Lehmann's bounds on two ¹Σg⁺ levels of two electrons on two charges 3/2 at R = 3 bohr

Two electrons move in the continuum around fixed point charges: X(1) and X(2) are a distance R apart, where R = 3. In atomic units Ĥ = h₁ + h₂ + 1/r₁₂, with h = −∇²/2 − (3/2)/r_X(1) − (3/2)/r_X(2). Energies omit the Coulomb energy among the centres, (9/4)/3 = 0.75. The point group is D∞h, of whose rotations about the z axis only multiples of 45° are used to sort the states. In the sector ¹Σg⁺ (totally symmetric), the levels are E₀ ≤ E₁ ≤ …, with each multiplet counted once. Enclose the lowest few together.

Energy bounds are rounded outwards (lower ones and ρ down, upper ones up), and certified gaps are rounded up. The height above E₀ and its percentage come from the printed bounds.

The states of h below −0.223 are counted by the eigenvalues above 1 of its Birman–Schwinger kernel. Expanding that in 1300 Sturmians, with a bound on the rest, shows that eigenvalue number 30 is at most 0.978, so there are only 29: 5×σg + 4×σu + 4×πu + 2×πg + 2×δg + δu + φu. Gaussian orbitals |i⟩ approximate those, and 2×σg + πg + σu + πu more allow for correlation. Bounds on their residuals prove h ≥ Σ eᵢ|i⟩⟨i| − 0.223(1 − P), where P projects on all 36. These are the main ones used below, with their radius about the centre of charge and their e:

orbital | √⟨r²⟩ | e
1σg | 1.72 | −1.7015
1σu | 1.89 | −1.5460
2σg | 2.65 | −0.6696
3σg | 3.9 | −0.6217
2σu | 4.4 | −0.5414
4σg | 6.1 | −0.3421
5σg | 7.3 | −0.3288

Without repulsion a configuration has its bare energy, the sum of its e. A state with an electron outside P is only known to lie above −1.7015 − 0.223 = −1.9245, a ceiling on every bound from these orbitals. Bazley's projection restores part of the repulsion: by Cauchy–Schwarz, 1/r₁₂ is at least the operator that is (Q r₁₂ Q)⁻¹ on a set Q of configurations and 0 elsewhere, so that replacement lowers every level.

Alone in Q, a configuration is lifted by 1/⟨r₁₂⟩, which is less than its true ⟨1/r₁₂⟩, while the others stay at their bare energies. The lowest few are:

sector | configuration | bare | ⟨r₁₂⟩ | bare + 1/⟨r₁₂⟩ | ⟨1/r₁₂⟩
¹Σg⁺ | (1σg)² | −1.7015 − 1.7015 = −3.4030 | 2.190 | −2.95 | 0.648
¹Σg⁺ | (1σu)² | −1.5460 − 1.5460 = −3.0920 | 2.352 | −2.67 | 0.669
¹Σg⁺ | 1σg 2σg | −1.7015 − 0.6696 = −2.3711 | 2.818 | −2.02 | 0.513
¹Σg⁺ | 1σg 3σg | −1.7015 − 0.6217 = −2.3232 | 3.960 | −2.07 | 0.340
¹Σg⁺ | 1σu 2σu | −1.5460 − 0.5414 = −2.0874 | 4.394 | −1.86 | 0.321
¹Σg⁺ | 1σg 4σg | −1.7015 − 0.3421 = −2.0436 | 5.880 | −1.87 | 0.238
¹Σg⁺ | 1σg 5σg | −1.7015 − 0.3288 = −2.0303 | 7.043 | −1.89 | 0.189

That projection supplies a ρ ≤ Eₙ. Take the lowest n Ritz functions ψ of K correlated Gaussians, with upper bounds λ and residuals r = (Ĥ − λ)ψ. If their matrix of (Ĥ − x)(Ĥ − ρ) has k negative eigenvalues, then at least k levels lie between x and ρ, so Eₙ₋ₖ > x. That is Lehmann's bound. Even with half its kinetic energy, h is certified to stay above −3. So with T the electrons' kinetic energy and any s > 0, Ĥ + c ≥ (T + s)/2 for c = 6 + s/2. Dividing the product by Ĥ + c gives a weighted bound, in which (ρ + c)μ takes the place of ‖r‖² when x is near λ, for a certified μ ≥ 2⟨r|(T + s)⁻¹|r⟩. For comparison, "one by one" estimates the gap from applying that to single functions from the top down, each taking as its ρ the better of the result for the level above and Bazley's bound on it.

¹Σg⁺ has 7·8/2 (σg⊗σg) + 5·6/2 (σu⊗σu) + 5·6/2 (πu⊗πu) + 3·4/2 (πg⊗πg) + 2·3/2 (δg⊗δg) + 1·2/2 (δu⊗δu) + 1·2/2 (φu⊗φu) = 69 configurations. With Q made from the lowest orbitals:

orbitals | size of Q | E₀ ≥ | E₁ ≥ | E₂ ≥
1 | 1 | −3.0920 | −2.9463 | −2.3711
2 | 2 | −2.9704 | −2.5008 | −2.3711
4 | 3 | −2.9692 | −2.4990 | −2.3711
5 | 5 | −2.9670 | −2.4901 | −2.3232
7 | 10 | −2.9616 | −2.4814 | −2.0612
13 | 14 | −2.9611 | −2.4797 | −2.0608
18 | 29 | −2.9595 | −2.4764 | −2.0590
29 | 43 | −2.9592 | −2.4738 | −2.0588
31 | 56 | −2.9532 | −2.4618 | −2.0539
36 | 69 | −2.9510 | −2.4384 | −2.0524

Take n = 2, ρ = −2.053, s = 2 and c = 7. In brackets is each Ritz value's gap to its weighted lower bound, with both rounded outwards:

K | λ₀ | λ₁ | seconds
8 | −2.934 (0.138) | −2.374 (0.491) | 0.3
16 | −2.9431 (0.0299) | −2.392 (0.085) | 0.8
32 | −2.9453 (0.0029) | −2.395 (0.015) | 1.8
64 | −2.94550 (0.00025) | −2.39551 (0.00095) | 4.9
128 | −2.945517 (0.000021) | −2.395541 (0.000085) | 17
256 | −2.9455190 (0.0000029) | −2.395543 (0.000018) | 57

At K = 256, the certified gaps compare with the estimates from the matrix's diagonal alone:

level | ‖r‖²/(ρ − λ) | unweighted gap | μ(ρ + c)/(ρ − λ) | weighted gap | one by one
E₀ | 0.0265/0.8925190 ≈ 0.030 | 0.030 | 5.15×10⁻⁷·4.947/0.8925190 ≈ 2.9×10⁻⁶ | 0.0000029 | 4.3×10⁻⁶
E₁ | 0.0295/0.342543 ≈ 0.086 | 0.086 | 1.21×10⁻⁶·4.947/0.342543 ≈ 1.7×10⁻⁵ | 0.000018 | 1.7×10⁻⁵

level | leading configurations (uncertified) | best enclosure | height above E₀
E₀ | (1σg)² 74%, (1σu)² 24% | [−2.9455219, −2.9455190] | —
E₁ | (1σu)² 65%, (1σg)² 21% | [−2.395561, −2.395543] | [0.5499580, 0.5499789] (±0.0019%)